Extending a lower bound as orbitals are added: 5 electrons in 5 orbitals of HS···H···SiH₃ with H1 1.33 Å from S and 2.75 Å from Si

The reacting complex HS···H···SiH₃, with H1 1.33 Å from S and 2.75 Å from Si, in a straight line. Bond lengths in Å: Si–H6 1.46. We keep 5 electrons in 5 delocalized ROHF/cc-pVDZ orbitals of the doublet, named by their main parts, and freeze the other 30. Filled in the mean field: 1 = σ(H1–S), 2 = σ(Si–H6). Half filled: 3 = sp(Si). Empty: 4 = σ*(Si–H6) − σ*(H1–S), 5 = σ*(Si–H6) + σ*(H1–S).

Let a_p and b_p remove an up and a down electron from orbital p, and E_pq = a_p†a_q + b_p†b_q. Then H = Σ h_pq E_pq + ½ Σ (pq|rs) (E_pq E_rs − δ_qr E_ps) is defined by these rounded integrals, with h_pq = h_qp and (pq|rs) = (qp|rs) = (rs|pq). Any others are set to zero. That can drop small repulsion integrals. With that and the rounding, this H is only a model of the active space. Energies are in millihartree.
h11 = −1848, h22 = −1741, h33 = −1368, h44 = −1091, h55 = −1052, h13 = −13, h14 = 94, h15 = −90, h23 = −30, h24 = 5, h25 = 27, h34 = −35, h35 = −51, h45 = 1
(11|11) = 632, (11|22) = 147, (11|33) = 218, (11|44) = 369, (11|55) = 325, (22|22) = 584, (22|33) = 304, (22|44) = 304, (22|55) = 328, (33|33) = 411, (33|44) = 264, (33|55) = 272, (44|44) = 330, (44|55) = 317, (55|55) = 316
(14|14) = 71, (15|15) = 57, (23|23) = 23, (24|24) = 52, (25|25) = 56, (34|34) = 19, (35|35) = 20, (45|45) = 162
(11|12) = −21, (11|13) = −33, (11|14) = −36, (11|15) = 38, (11|23) = 16, (11|34) = −31, (11|35) = 24, (11|45) = −193, (22|12) = 17, (22|13) = 11, (22|14) = −15, (22|15) = 11, (22|23) = −30, (22|24) = −51, (22|25) = −59, (22|34) = 53, (22|35) = 14, (22|45) = 166, (33|13) = 23, (33|14) = −27, (33|15) = 25, (33|23) = 30, (33|24) = 31, (33|25) = 22, (33|34) = 24, (33|35) = −19, (33|45) = 46, (44|14) = −32, (44|15) = 30, (44|24) = −13, (44|25) = −19, (44|35) = 16, (44|45) = −34, (55|14) = −30, (55|15) = 27, (55|24) = −16, (55|25) = −21
(12|45) = 15, (13|14) = −11, (13|45) = 17, (14|15) = −64, (14|45) = 14, (15|45) = −16, (23|24) = 21, (23|25) = 17, (23|45) = −18, (24|25) = 53, (24|35) = −11, (24|45) = −25, (25|35) = −14, (25|45) = −26, (34|45) = 34, (35|45) = −11

We have numbered the empty orbitals roughly in order of falling occupation, from a preliminary diagonalization of the whole active space. We begin with orbitals 1 to 4, dropping every term of H that has another, and then bring back orbital 5. H, E₀, the operators and the sums over orbitals always refer to the orbitals kept so far.

E₀ is the lowest energy of this finite-basis H for 5 electrons with total spin 1/2. ⟨H⟩ is linear in the moments γ_pq = ⟨E_pq⟩ and Γ(pq|rs) = ⟨E_pq E_rs⟩ − δ_qr γ_ps, the spin-free one- and two-electron reduced density matrices (RDMs). As H is real, we can take the state to be real, with γ_pq = γ_qp and Γ(pq|rs) = Γ(rs|pq) = Γ(qp|sr). Minimizing ⟨H⟩ over all values of the moments that meet a chosen set of necessary conditions is a semidefinite program, and gives a lower bound (the variational 2-RDM method, or bootstrap).

Our operators are the excitations E_pq, the triplet excitations M_pq = √6 b_p†a_q, the singlet pairs S_pq = b_q a_p + b_p a_q, the triplet pairs T_pq = √6 a_q a_p, the hole pairs S† and T†, and c_p = √2 a_p and c†. The square roots only clear fractions. Averaging a state over all directions of its spin leaves γ and Γ unchanged, so we always do so, for trial states too. Then γ and Γ determine the averages of our operators' products. Normal ordering gives
⟨M_pq†M_rs⟩ = 3δ_pr γ_qs − Γ(qp|rs) − 2Γ(qs|rp)
⟨S_pq†S_rs⟩ = Γ(pr|qs) + Γ(ps|qr)
⟨T_pq†T_rs⟩ = Γ(pr|qs) − Γ(ps|qr)
For holes, add 2δ_pq w_rs + 2δ_rs w_pq − δ_ps w_rq − δ_rq w_ps to each Γ(pq|rs), where w = δ − γ.

The N-representability conditions that we impose are:
- Sum rules, two for the number of electrons and one for the total spin: Σ γ_pp = 5, Σ_r Γ(pq|rr) = 4γ_pq and Σ Γ(pq|qp) = −4.
- Box bounds: 0 ≤ γ_pp ≤ 2, 0 ≤ Γ(pp|qq) ≤ 4, and any other γ is within ±1 and Γ within ±2.
- ⟨A†A⟩ ≥ 0 for each single operator A above.
- The square O†O has ⟨O†O⟩ ≥ 0 for every real combination O of the operators in a chosen basis, so that their moment matrix ⟨A†B⟩ is positive semidefinite. It has a block for each type of operator, and the constant 1 counts as type E. Complete blocks give the P (S, T), Q (S†, T†) and G (E, M) conditions.

This H is small enough to diagonalize, so we do that first. To make a trial state, we take the main kets of the exact lowest state, and optimize and round their amplitudes. This trial state, which we don't normalize, gives an upper bound. In its kets, pq creates the singlet pair a_p†b_q† + a_q†b_p†, pp creates a_p†b_p†, and a lone p creates a_p†.
ψ = 100|11 22 3⟩ − 4|22 44 3⟩ − 3|11 44 3⟩ + 2|11 24 3⟩ + 2|11 33 4⟩ − |22 33 4⟩
Its energy is U ≈ −5726.529, and its correlation energy, counted from its first ket, is 5.5. The orbitals hold 2.00, 2.00, 1.00 and 0.01 electrons, each rounded separately. By the gap we mean U minus the lower bound, and by a gain or loss a rise or fall of the lower bound. We also solve with complete blocks beforehand, and use that bound and E₀ to judge our progress and decide when to stop.

We start with an empty basis. The bound is then −7975.

At each step we look for single operators or small groups that would rule out the current minimizer, and shortlist them, mainly by cheap estimates that use ψ. We try each candidate by solving again, and keep the one that raises the bound most per operator. Those that we show or work through are picked afterwards: the winner, and a sample that favours large gains and violations. Choices are made before rounding, and ties or very near ties are broken arbitrarily. Gains, losses and computed bounds follow from the rounded gaps, so a very small gain or loss shows as zero. Moments, matrix entries, weights and other diagnostics are each rounded from unrounded values, so they can disagree in the last digits, or show as zero when small. Numbers are computed in floating point unless they are called proved. Proved bounds are rounded outwards, and the windows between them come from the printed numbers, as do percentages. By the minimizer we mean the optimal moments, taken near their analytic centre if they aren't unique.

In tables, O combines the new operators, and perhaps some already in the basis, so that its square has a negative average at the minimizer.

Steps 1 to 10, showing only what we keep:
step | gap | add | O | ⟨O†O⟩ | in ψ | gain
1 | 2248 | M11, M13, M14 | M13 + 0.8 M11 + 0.8 M14 | −23 | <0.1 | 361
2 | 1887 | M41 | M13 + 0.6 M41 | −5.0 | 2.1 | 206
3 | 1681 | S22†, S23†, S24†, S44† | S22† − S24† − 0.8 S23† + 0.6 S44† | −30 | 1.4 | 711
4 | 970 | S33† | S23† + S33† | −11 | <0.1 | 155
5 | 815 | S34† | S22† + 0.9 S34† | −6.4 | 0.74 | 122
6 | 693 | M21 | M11 + M21 | −12 | <0.1 | 121
7 | 572 | M24 | M21 − M24 | −8.8 | 0.02 | 72
8 | 500 | M22, M34, M44 | M14 + 0.9 M34 + 0.9 M44 + 0.5 M22 | −30 | <0.1 | 342
9 | 157.6 | M23 | M13 − M23 | −7.6 | 0.01 | 82.6
10 | 75.0 | M12 | M12 + M14 | −4.9 | 0.02 | 63.9

The dual solution is a certificate: it writes ⟨H⟩ as the bound plus nonnegative terms, such as weighted squares. A term's slack is its value in ψ, so the slacks add up to the gap and show where the bound, or ψ, falls short. In a tight certificate, an operator's square can therefore have a large weight only if the operator nearly annihilates ψ. A certificate's split into squares isn't unique, so squares that we quote in different places can come from different splits. If a square averages to −v at the minimizer, forcing it up to zero should raise the bound by about kv²/2, where k is its stiffness. A new operator often gains more than that, since it allows other squares too. One extra solve gives the stiffness of every square: 1/k = gᵀ(∇²Φ)⁻¹g, where g is the gradient of that average with respect to the independent moments, and Φ = −μ Σ log det is the interior-point solver's barrier, summed over the blocks and scalar inequalities, at the central path's point with μ = gap/200.

Step 11. The gap is 11.05. We try 22 candidates, and show 11.
Slack in each block or other part of the certificate, leaving out any that rounds to zero: box bounds 2.0, single operators 1.0, M 5.1, S† 3.0.
Terms with most slack, taking at most one from each block: the square of M13 − 0.86 M14 − 0.34 M12 + 0.24 M21 + … with weight 38 has 3.9; the square of S22† + 0.58 S33† + 0.3 S24† + 0.12 S44† + … with weight 94 has 2.7.
(a) The minimizer has Γ(13|33) = 0.94 (0.00 in ψ; coefficient 46 in ⟨H⟩, counting every term with this moment), Γ(11|33) = 1.99, Γ(13|31) = −1.00 and Γ(33|33) = 0.03. For O = S33 − 0.8 S13,
⟨O†O⟩ = 2Γ(33|33) + 0.64[Γ(11|33) + Γ(13|31)] − 3.2Γ(13|33) = 0.06 + 0.63 − 3.01 = −2.32, against 0.64 in ψ.
Adding S13 and S33 would give the enlarged matrix the lowest eigenvalue −1.4, whose eigenvector's square has stiffness 8.8, which suggests a gain of 8.6. They gain 1.65.
(b) The minimizer has Γ(13|14) = 0.165 (0.01 in ψ; coefficient −22 in ⟨H⟩), γ11 = 1.985, γ33 = 1.01, γ44 = 0.02, Γ(11|11) = 1.970, Γ(33|44) = 0.04 and Γ(34|43) = −0.02. For O = S11† − 0.3 S34†,
⟨O†O⟩ = [4 − 4γ11 + 2Γ(11|11)] + 0.09[2 − γ33 − γ44 + Γ(33|44) + Γ(34|43)] − 1.2Γ(13|14) = 0.000 + 0.089 − 0.198 = −0.109, against 0.085 in ψ.
Adding S11† would give eigenvalue −0.13 and stiffness 0.087, so we expect less than 0.01. It gains 5.05.
(c) The minimizer has Γ(11|13) = 1.00 (0.00 in ψ; coefficient −66 in ⟨H⟩). For O = M11 + 0.6 M31,
⟨O†O⟩ = [3γ11 − 3Γ(11|11)] + 0.36[3γ11 − 2Γ(11|33) − Γ(13|31)] − 3.6Γ(11|13) = 0.05 + 1.07 − 3.60 = −2.48, against 1.1 in ψ.
Adding M31 would give eigenvalue −1.9 and stiffness 0.84, so we expect 1.5. It gains 5.20.
Gains from other candidates: E13 and E22 → 1.76; E13 and E33 → 1.64; M32 → 2.41; M43 → 1.35; S11, S13 and S33 → 1.65; S14† → 2.68; T14† and T34† → 1.82; c1† and c3† → 1.74.
We keep M31, which moves an electron from σ(H1–S) to sp(Si) and flips its spin. The new certificate has M31 in the square of M14 + 0.22 M12 + 0.17 M44 + 0.04 M31 + …, with weight 140.

Steps 12 to 16, showing only what we keep:
step | gap | add | O | ⟨O†O⟩ | in ψ | gain
12 | 5.85 | S11† | S11† + 0.9 S33† | −0.21 | 0.007 | 1.92
13 | 3.93 | M42 | M44 + 0.9 M24 − 0.1 M42 | −0.040 | 0.019 | 0.96
14 | 2.970 | M43 | M34 − 0.8 M14 − 0.2 M43 + 0.1 M41 | −0.10 | 0.16 | 0.639
15 | 2.331 | S13† | S13† + S33† | −0.059 | 0.0016 | 0.334
16 | 1.997 | S14† | S13† − S14† | −0.0041 | 0.00090 | 0.289

With 23 operators added, the gap is 1.708. We stop here to keep the program small. We try removing each operator in turn, but drop none.

The sum-of-squares certificate for the conditions that we chose, rounded to rational numbers and verified in exact arithmetic, proves E₀ ≥ −5728.238.

With the trial state, we have proved −5728.238 ≤ E₀ ≤ −5726.529, a window of 1.709, or 31% of ψ's correlation energy. Our earlier diagonalization gave E₀ ≈ −5726.554, so the lower bound is off by 1.684 and the upper by 0.025.

Now bring back orbital 5, σ*(Si–H6) + σ*(H1–S). That can lower E₀, so the last lower bound need not hold.

As before, we first diagonalize H, solve with complete blocks, and make a trial state:
ψ = 500|11 22 3⟩ − 25|22 44 3⟩ − 22|11 55 3⟩ + 22|22 45 3⟩ − 21|11 44 3⟩ − 21|11 45 3⟩ − 19|22 55 3⟩ + 10|11 24 3⟩ + 10|11 33 4⟩ + 10|11 33 5⟩ − 9|11 22 5⟩ + 7|11 25 3⟩ − 6|11 55 2⟩ + 4|11 24 5⟩ − 4|22 33 4⟩ + 4|44 55 3⟩ + 3|15 22 3⟩
Its energy is U ≈ −5743.932, and its correlation energy, counted from its first ket, is 23. The orbitals hold 1.98, 1.98, 1.00, 0.02 and 0.02 electrons.

With the basis that we have, the bound is −11742.

No operator in the basis acts on the new orbital yet. So for as long as box bounds account for over 30% of the gap, we try whole classes of operators that do, and keep the class that gains most per operator if it closes at least a fifth of the gap. The gap is 5998.
Terms with most slack: 386(2 − Γ(11|45)) has 765; 332(2 + Γ(22|45)) has 660; 162(2 + Γ(45|45)) has 325.
The off-diagonal moments that lower the minimizer's energy most, relative to ψ, are Γ(11|45) = 2 (0.02 in ψ; coefficient −386 in ⟨H⟩), Γ(22|45) = −2 (−0.01 in ψ; coefficient 332 in ⟨H⟩) and Γ(45|45) = −2 (0.01 in ψ; coefficient 162 in ⟨H⟩).
add | gain
E15, E25, E35, E45 | 267
E15, E25, E35, E45, E51, E52, E53, E54, E55 | 1223
E51, E52, E53, E54 | 199
M15, M25, M35, M45 | 3776
M15, M25, M35, M45, M51, M52, M53, M54, M55 | 5032
M51, M52, M53, M54 | 2666
S15, S25, S35, S45, S55 | 472
S15†, S25†, S35†, S45†, S55† | 3595
T15, T25, T35, T45 | 128
T15†, T25†, T35†, T45† | 30
We keep M15, M25, M35 and M45.

The gap is 2222.
Slack by part: box bounds 1761, single operators 149, M 210, S† 102.
Terms with most slack: 162(2 + Γ(45|45)) has 325; 86(2 + Γ(25|33)) has 174; 70(2 − Γ(11|45)) has 139.
Off the diagonal, the energy is lowered most by Γ(11|45) = 2 (0.02 in ψ; coefficient −386 in ⟨H⟩), Γ(22|45) = −2 (−0.01 in ψ; coefficient 332 in ⟨H⟩), Γ(45|45) = −2 (0.01 in ψ; coefficient 162 in ⟨H⟩) and Γ(33|45) = −1.78 (0.00 in ψ; coefficient 92 in ⟨H⟩).
add | gain
E15, E25, E35, E45 | 78
E15, E25, E35, E45, E51, E52, E53, E54, E55 | 1013
E51, E52, E53, E54 | 106
M51, M52, M53, M54 | 897
M51, M52, M53, M54, M55 | 1256
S15, S25, S35, S45, S55 | 223
S15†, S25†, S35†, S45†, S55† | 1386
T15, T25, T35, T45 | 54
T15†, T25†, T35†, T45† | 65
We keep S15†, S25†, S35†, S45† and S55†.

The gap is 836.
Terms with most slack: the square of S44† + 0.99 S55† − 0.52 S25† − 0.31 S45† + … with weight 41 has 321; 158(1 − γ25) has 154.
Off the diagonal, the energy is lowered most by Γ(11|45) = 2 (0.02 in ψ; coefficient −386 in ⟨H⟩), Γ(22|45) = −1.07 (−0.01 in ψ; coefficient 332 in ⟨H⟩), Γ(45|45) = −1.22 (0.01 in ψ; coefficient 162 in ⟨H⟩) and Γ(22|25) = 0.94 (0.03 in ψ; coefficient −118 in ⟨H⟩).
add | gain
E15, E25, E35, E45 | 3
E15, E25, E35, E45, E51, E52, E53, E54, E55 | 203
E51, E52, E53, E54 | 7
M51, M52, M53, M54 | 346
M51, M52, M53, M54, M55 | 431
S15, S25, S35, S45, S55 | 59
T15, T25, T35, T45 | 3
T15†, T25†, T35†, T45† | 4
We keep M51, M52, M53 and M54.

Step 1. The gap is 490. We try 22 candidates, and show 6.
Slack by part: box bounds 101, single operators 5, M 100, S† 284.
Terms with most slack: the square of S45† + 0.49 S34† − 0.41 S11† − 0.33 S35† + … with weight 63 has 174; 51(2 − Γ(11|45)) has 101; the square of M54 − 0.98 M45 − 0.97 M21 − 0.79 M12 + … with weight 36 has 62.
add | lowest eigenvector of the enlarged matrix | eigenvalue −v | eigenvector's square in ψ | k | kv²/2 | gain
E11, E22, E45 | 0.7 E45 − 0.6 E11 + 0.5 E22 | −2.6 | 0.02 | 230 | 777 | 335
E11, E22, E54 | 0.7 E54 − 0.6 E11 + 0.5 E22 | −2.6 | 0.02 | 220 | 744 | 327
E14, E15 | 0.7 E15 + 0.7 E14 | −1.0 | <0.01 | 200 | 100 | 73
M55 | 0.7 M55 + 0.5 M35 + 0.3 M53 + 0.2 M45 + … | −3.5 | 0.41 | 14 | 86 | 85
T24, T25 | 0.7 T25 + 0.7 T24 | −1.1 | <0.01 | 67 | 41 | 54
T14†, T15† | 0.7 T14† − 0.7 T15† | −3.5 | <0.01 | 66 | 404 | 199
We keep E11, E22 and E45. To see why E22 and E11 go together, note that E22|11 22 3⟩ = E11|11 22 3⟩. So this ket of ψ is annihilated by E22 − E11. Its square averages to 0.064 in ψ, against 4.0 for E22 alone. The new certificate has E11 in the square of E45 + 0.72 E22 − 0.71 E11, with weight 152, and its cross terms with E11 supply −216 of the coefficient −386 of Γ(11|45) in ⟨H⟩.

Step 2. The gap is 154.6. We try 32 candidates, and show 8.
Terms with most slack: the square of S34† − S35† + 0.69 S24† + 0.5 S25† + … with weight 32 has 76.
(a) The minimizer has Γ(34|53) = 1.99 (0.00 in ψ; coefficient 0 in ⟨H⟩), Γ(33|45) = −1.05 (0.00 in ψ; coefficient 92 in ⟨H⟩), Γ(33|44) = 0.16, Γ(33|55) = 0.10, Γ(34|43) = −0.13 and Γ(35|53) = −0.07. For O = T34 + T35,
⟨O†O⟩ = [Γ(33|44) − Γ(34|43)] + [Γ(33|55) − Γ(35|53)] + 2[Γ(33|45) − Γ(34|53)] = 0.29 + 0.17 − 6.08 = −5.62, against 0.05 in ψ.
Adding T34 and T35 would give eigenvalue −2.8 and stiffness 33, so we expect 129. They gain 65.2.
(b) The minimizer has Γ(45|55) = 0.97 (0.00 in ψ; coefficient 0 in ⟨H⟩), γ55 = 0.14, Γ(44|55) = 0, Γ(45|54) = 0 and Γ(55|55) = 0.14. For O = M55 + 0.9 M45,
⟨O†O⟩ = [3γ55 − 3Γ(55|55)] + 0.81[3γ55 − 2Γ(44|55) − Γ(45|54)] − 5.4Γ(45|55) = 0.00 + 0.34 − 5.24 = −4.90, against 0.04 in ψ.
Adding M55 would give eigenvalue −4.7 and stiffness 6.5, so we expect 72. It gains 87.0.
(c) For O = S34 − S35,
⟨O†O⟩ = [Γ(33|44) + Γ(34|43)] + [Γ(33|55) + Γ(35|53)] − 2[Γ(33|45) + Γ(34|53)] = 0.03 + 0.03 − 1.88 = −1.82, against 0.02 in ψ.
Adding S34 and S35 would give eigenvalue −0.91 and stiffness 380, so we expect 157, except that a gain can't exceed the gap. They gain 62.5.
Gains from other candidates: E25 → 9.8; E33 → 71.6; E34 and E35 → 79.9; M32 → 15.9; M33 → 60.2.
We keep M55. The new certificate has M55 in the square of M55 + 0.91 M45 + 0.58 M25 − 0.45 M11 + …, with weight 22.

Step 3. The gap is 67.6. We try 32 candidates, and show 9.
Terms with most slack: the square of S11† − 0.36 S45† + 0.31 S35† + 0.29 S15† + … with weight 50 has 22; the square of M54 + 0.85 M44 − 0.67 M22 + 0.58 M25 + … with weight 29 has 8.
add | eigenvector | −v | in ψ | k | kv²/2 | gain
E13 | 0.6 E13 + 0.6 E45 − 0.4 E11 + 0.4 E22 | −0.12 | 0.007 | 160 | 1.2 | 2.5
E15 | 0.6 E45 − 0.5 E15 − 0.4 E11 + 0.4 E22 | −0.054 | 0.0058 | 410 | 0.6 | 1.6
E34, E35 | 0.7 E34 − 0.7 E35 + 0.1 E22 + 0.1 E45 + … | −1.0 | 0.02 | 43 | 22 | 30.4
E54 | 0.6 E54 + 0.6 E45 − 0.4 E11 + 0.4 E22 | −0.21 | 0.006 | 820 | 18 | 32.8
M33 | 0.5 M54 + 0.5 M33 + 0.4 M45 + 0.3 M35 + … | −1.0 | 0.93 | 16 | 8.0 | 11.9
S33, S34, S35 | 0.6 S35 − 0.6 S34 − 0.5 S33 | −0.79 | 0.005 | 130 | 41 | 20.2
S34, S35, S44 | 0.7 S35 − 0.7 S34 + 0.3 S44 | −0.60 | 0.009 | 150 | 27 | 17.7
S12† | 0.6 S12† − 0.5 S11† − 0.2 S33† + 0.2 S45† + … | −0.10 | 0.21 | 80 | 0.4 | 1.6
T34, T35 | 0.7 T34 + 0.7 T35 | −0.83 | 0.026 | 21 | 7.2 | 8.6
We keep E54. Since E54 takes an electron from the nearly empty orbital 4, it nearly annihilates ψ, and its square averages to only 0.024 there. The new certificate has E54 in the square of E45 + 0.85 E54 − 0.73 E11 + 0.66 E22, with weight 114, and its cross terms with E54 supply 129 of the coefficient 332 of Γ(22|45) in ⟨H⟩.

Step 4. The gap is 34.8. We try 30 candidates, and show 8.
Slack by part: single operators 1.4, E 2.6, M 18.3, S† 12.5.
Terms with most slack: the square of S11† + 0.23 S15† − 0.2 S45† − 0.16 S14† + … with weight 101 has 7; the square of M54 − 0.9 M34 + 0.76 M44 − 0.75 M22 + … with weight 14 has 6; the square of E45 + 0.85 E54 − 0.73 E11 + 0.66 E22 with weight 114 has 2.6.
add | eigenvector | −v | in ψ | k | kv²/2 | gain
1 | 0.5 E45 + 0.5 E54 − 0.4 E11 + 0.6 + … | −0.039 | 0.010 | 4600 | 3.5 | 6.7
E13 | 0.5 E45 + 0.5 E54 + 0.4 E13 − 0.4 E11 + … | −0.033 | 0.0073 | 700 | 0.4 | 1.3
E33 | 0.6 E33 + 0.5 E45 + 0.5 E54 − 0.2 E11 + … | −0.41 | 0.014 | 110 | 9.2 | 15.8
E33, E34, E35 | 0.7 E34 − 0.7 E35 + 0.3 E33 + 0.2 E54 + … | −0.95 | 0.015 | 38 | 17 | 19.9
E34, E35 | 0.7 E34 − 0.7 E35 + 0.08 E54 + 0.06 E22 + … | −0.87 | 0.011 | 35 | 13 | 16.8
M32 | 0.5 M25 + 0.5 M24 + 0.4 M34 − 0.2 M32 + … | −0.16 | 0.14 | 160 | 2.0 | 5.8
M33 | 0.6 M45 + 0.6 M54 + 0.5 M33 + 0.2 M35 + … | −0.95 | 0.73 | 13 | 5.9 | 8.8
T34, T35 | 0.7 T35 + 0.7 T34 | −0.83 | 0.026 | 31 | 11 | 10.4
We keep E33, which counts the electrons in sp(Si).

Step 5. The gap is 19.02. We try 29 candidates, and show 7.
Slack by part: single operators 0.8, E 0.4, M 13.2, S† 4.6.
Terms with most slack: the square of M25 − 0.96 M34 + 0.75 M45 − 0.67 M22 + … with weight 15 has 3.8; the square of S22† − 0.32 S25† − 0.28 S11† − 0.24 S24† + … with weight 77 has 2.2.
Off the diagonal, the energy is lowered most by Γ(22|34) = −0.15 (0.00 in ψ; coefficient 106 in ⟨H⟩), Γ(24|35) = 0.32 (0.02 in ψ; coefficient −22 in ⟨H⟩) and Γ(45|45) = −0.025 (0.007 in ψ; coefficient 162 in ⟨H⟩).
add | eigenvector | −v | in ψ | k | kv²/2 | gain
E15 | 0.7 E15 − 0.4 E45 + 0.3 E33 − 0.3 E22 + … | −0.029 | 0.0050 | 390 | 0.16 | 0.66
E24, E34 | 0.5 E34 + 0.5 E24 + 0.4 E33 + 0.3 E54 + … | −0.12 | 0.007 | 270 | 1.9 | 5.10
E24, E34, E53 | 0.7 E24 + 0.4 E33 + 0.4 E34 − 0.2 E11 + … | −0.16 | 0.047 | 200 | 2.6 | 6.96
E34 | 0.7 E34 + 0.4 E33 − 0.3 E11 + 0.3 E45 + … | −0.070 | 0.0089 | 520 | 1.3 | 3.13
M32 | 0.5 M34 + 0.5 M24 + 0.4 M25 − 0.1 M32 + … | −0.064 | 0.063 | 320 | 0.66 | 2.42
S33, S44 | 0.8 S33 + 0.7 S44 | −0.18 | 0.009 | 95 | 1.5 | 1.57
S33, S44, S55 | 0.7 S33 + 0.5 S44 + 0.5 S55 | −0.28 | 0.017 | 75 | 2.9 | 2.62
We keep E34. Since E34 takes an electron from the nearly empty orbital 4, it nearly annihilates ψ, and its square averages to only 0.0084 there. The new certificate has E34 in the square of E45 + 0.75 E34 − 0.66 E11 + 0.53 E22 + …, with weight 56, and its cross terms with E34 supply 45 of the coefficient 106 of Γ(22|34) in ⟨H⟩.

Step 6. The gap is 15.89. We try 28 candidates, and show 7.
add | eigenvector | −v | in ψ | k | kv²/2 | gain
E14 | 0.6 E34 + 0.5 E14 + 0.4 E45 + 0.3 E22 + … | −0.010 | 0.0058 | 770 | 0.04 | 0.19
E24 | 0.7 E24 + 0.5 E33 + 0.3 E54 + 0.3 E34 + … | −0.056 | 0.0065 | 440 | 0.69 | 1.97
E24, E52, E53 | 0.8 E24 + 0.4 E33 + 0.3 E34 − 0.3 E53 + … | −0.14 | 0.067 | 210 | 2.1 | 4.54
E44 | 0.6 E45 − 0.4 E11 + 0.4 E34 − 0.3 E44 + … | −0.0088 | 0.0034 | 2200 | 0.09 | 0.29
S33, S44 | 0.7 S33 + 0.7 S44 | −0.20 | 0.010 | 70 | 1.4 | 1.18
S33, S44, S55 | 0.7 S33 + 0.6 S44 + 0.4 S55 | −0.26 | 0.016 | 66 | 2.2 | 1.84
S12† | 0.7 S33† − 0.6 S12† + 0.2 S13† + 0.2 S14† + … | −0.023 | 0.014 | 20 | 0.01 | 0.03
We keep E24.

Steps 7 to 14, showing only what we keep:
step | gap | add | O | ⟨O†O⟩ | in ψ | gain
7 | 13.92 | E53 | E24 − 0.3 E53 | −0.083 | 0.089 | 1.86
8 | 12.06 | E35 | E35 − 0.7 E33 + 0.3 E11 | −0.058 | 0.022 | 1.34
9 | 10.72 | M32 | M25 + 0.9 M24 + 0.7 M34 − 0.1 M32 − 0.1 M42 − 0.1 M52 | −0.017 | 0.025 | 1.16
10 | 9.56 | E52 | E34 + 0.1 E52 | −0.014 | 0.027 | 0.83
11 | 8.73 | E15 | E15 + 0.7 E33 − 0.5 E45 − 0.35 E22 | −0.031 | 0.012 | 0.78
12 | 7.95 | E25 | E34 + 0.8 E25 + 0.1 E52 | −0.035 | 0.018 | 0.89
13 | 7.06 | E42 | E24 + 0.8 E25 + 0.1 E42 + 0.1 E52 − 0.1 E53 − 0.04 E11 | −0.013 | 0.0092 | 1.13
14 | 5.93 | S33, S44, S55 | S33 + 0.7 S44 + 0.6 S55 | −0.51 | 0.029 | 2.06

With 31 operators added, the gap is 3.87. We stop here to keep the program small. We try removing each operator in turn, but drop none.

The sum-of-squares certificate for the conditions that we chose, rounded to rational numbers and verified in exact arithmetic, proves E₀ ≥ −5747.81. These are some of its main squares:
weight | operator | slack
128 | E54 + 0.98 E45 − 0.98 E11 + 0.89 E22 + … | 0.25
91 | M15 − 0.9 M14 − 0.11 M34 + 0.1 M41 + … | 0.28
72 | S11† − 0.1 S45† + 0.06 S44† − 0.05 S34† + … | 0.19
67 | S22† − 0.29 S23† − 0.23 S24† − 0.22 S25† + … | 0.13
48 | M25 + 0.87 M24 + 0.37 M44 + 0.32 M22 + … | 0.30
Note that M15|22 45 3⟩ = −M41|11 22 3⟩. These kets have amplitudes 22 and 500 in ψ, so they cancel in M15 + 0.044 M41. Its square averages to 0.0088 in ψ, against 0.020 for M15 alone.

With the trial state, we have proved −5747.81 ≤ E₀ ≤ −5743.93, a window of 3.88, or 17% of ψ's correlation energy. Our earlier diagonalization gave E₀ ≈ −5744.06, so the lower bound is off by 3.75 and the upper by 0.13.

Here is a summary, with the gaps that complete blocks would leave, alone and with the T1 and T2 conditions (⟨O†O + OO†⟩ ≥ 0 for every cubic O):
orbitals | operators kept | gap | with P, Q and G | with T1 and T2 too
4 | 23 | 1.708 | 0.370 | 0.025
5 | 54 | 3.87 | 1.007 | 0.161